Ground-state bootstrap of two planar rotors with chiral coupling

The angles φⱼ have period 2π, and nⱼ = −i ∂/∂φⱼ has no cut-off. H = n₁² + n₂² + V, with
  V = −cos 2φ₁ + 4 sin(φ₁ − φ₂) − cos 2φ₂ + 2 cos 3φ₁ + 2 cos 3φ₂.
Bound the ground energy E₀ on both sides.

Bounds are rounded outwards (lower ones down, upper ones up). Gaps and growth factors come from the printed numbers.

The ground state is invariant under (φ₁, φ₂) → (−φ₂, −φ₁). For an angle θ, write i[H, θ] = 2κm with [θ, m] = i, and V′ = i[m, V]. The stationarity of m sin tθ is the recursion 2κt⟨m cos tθ m⟩ = ⟨V′ sin tθ⟩ − ½κt³⟨cos tθ⟩. For instance, at t = 1:
  θ = 3φ₁: κ = 9, m = (1/3)n₁, V′ = (2 sin 2φ₁ + 4 cos(φ₁ − φ₂) − 6 sin 3φ₁)/3
    ⟨m cos θ m⟩ = (−6 + 2⟨cos φ₁⟩ − 27⟨cos 3φ₁⟩ + 4⟨sin(2φ₁ + φ₂)⟩ − 2⟨cos 5φ₁⟩ + 4⟨sin(4φ₁ − φ₂)⟩ + 6⟨cos 6φ₁⟩)/108
  θ = 2φ₁: κ = 4, m = 0.5n₁, V′ = sin 2φ₁ + 2 cos(φ₁ − φ₂) − 3 sin 3φ₁
    ⟨m cos θ m⟩ = (1 − 3⟨cos φ₁⟩ − 4⟨cos 2φ₁⟩ + 2⟨sin(φ₁ + φ₂)⟩ − ⟨cos 4φ₁⟩ + 2⟨sin(3φ₁ − φ₂)⟩ + 3⟨cos 5φ₁⟩)/16
  θ = φ₁ − φ₂: κ = 2, m = 0.5n₁ − 0.5n₂, V′ = sin 2φ₁ + 4 cos(φ₁ − φ₂) − sin 2φ₂ − 3 sin 3φ₁ + 3 sin 3φ₂
    ⟨m cos θ m⟩ = 0.25⟨cos(φ₁ + φ₂)⟩ − 0.25⟨cos(φ₁ − φ₂)⟩ − 0.375⟨cos(2φ₁ + φ₂)⟩ − 0.375⟨cos(φ₁ + 2φ₂)⟩ − 0.125⟨cos(3φ₁ − φ₂)⟩ + 0.5⟨sin(2φ₁ − 2φ₂)⟩ − 0.125⟨cos(φ₁ − 3φ₂)⟩ + 0.375⟨cos(4φ₁ − φ₂)⟩ + 0.375⟨cos(φ₁ − 4φ₂)⟩

For a real periodic F, H is the local energy ε = (H exp F)/exp F plus a positive form in the operators ∂ⱼ − ∂ⱼF. Take
  F = 0.09 cos 2φ₁ − 0.58 sin(φ₁ − φ₂) + 0.09 cos 2φ₂ − 0.18 cos 3φ₁ − 0.18 cos 3φ₂
  ∂₁F = −0.18 sin 2φ₁ − 0.58 cos(φ₁ − φ₂) + 0.54 sin 3φ₁
  ∂₂F = 0.58 cos(φ₁ − φ₂) − 0.18 sin 2φ₂ + 0.54 sin 3φ₂
  ε = −0.6604 + 0.0972 cos φ₁ + 0.0972 cos φ₂ − 0.64 cos 2φ₁ + 2.84 sin(φ₁ − φ₂) − 0.64 cos 2φ₂ + 0.38 cos 3φ₁ + 0.3132 sin(2φ₁ + φ₂) − 0.3132 sin(φ₁ + 2φ₂) + 0.38 cos 3φ₂ + 0.0162 cos 4φ₁ − 0.1044 sin(3φ₁ − φ₂) − 0.3364 cos(2φ₁ − 2φ₂) − 0.1044 sin(φ₁ − 3φ₂) + 0.0162 cos 4φ₂ − 0.0972 cos 5φ₁ + 0.3132 sin(4φ₁ − φ₂) + 0.3132 sin(φ₁ − 4φ₂) − 0.0972 cos 5φ₂ + 0.1458 cos 6φ₁ + 0.1458 cos 6φ₂
A sum of squares proves ε ≥ −4.1, so E₀ ≥ −4.1.

At level L, an operator O combines products of up to L of V's exponentials, and of up to L − 1 with one nⱼ. Every state has ⟨O†O⟩ ≥ 0, and the ground state is stationary and has ⟨O†[H, O]⟩ ≥ 0 too. The least and greatest ⟨H⟩ that they allow bound E₀, by exactly checked semidefinite duals. The gap is from the lower bound to the best trial energy, relative to the energy gained from V, −E₀ ≈ 2.84.

L | operators | lower, from ⟨O†O⟩ alone | lower | upper | gap | seconds
1 | 13 | −4.04 | −3.57 | none | 0.26 | 0.1
2 | 79 | −2.868 | −2.8538 | 0.31 | 0.0032 | 11

Trial states give E₀ ≤ −2.57 (a product state) and E₀ ≤ −2.8446 (all |nⱼ| ≤ 15). With constraints left out at level 2:

restriction | lower | distance from the best trial energy grows by
⟨O†[H, O]⟩ ≥ 0 only at level 1, stationarity kept | −2.864 | ×2.1
no product of two exponentials | −3.08 | ×26
no new operator uses 2φ₁ or 2φ₂ | −3.00 | ×17

The constraints bound other means too. The last two columns are uncertified.

mean of | certified at level 2, with ⟨H⟩ ≤ the trial energy | an optimum of ⟨O†O⟩ ≥ 0 at level 1 | product state
sin(φ₁ − φ₂) | [−0.742, −0.715] | −0.73 | −0.71
cos 2φ₁ | [0.145, 0.190] | 0.30 | 0.64
cos 3φ₁ | [−0.306, −0.266] | −0.47 | −0.39
n₁² | [0.726, 0.827] | 0.69 | 1.18

Second-order perturbation theory gives −4.69, which is provably too low. The harmonic approximation min V + ½Σω, with min V ≈ −8.043 and ω ≈ 5.97, 7.33, gives −1.393, which is provably too high.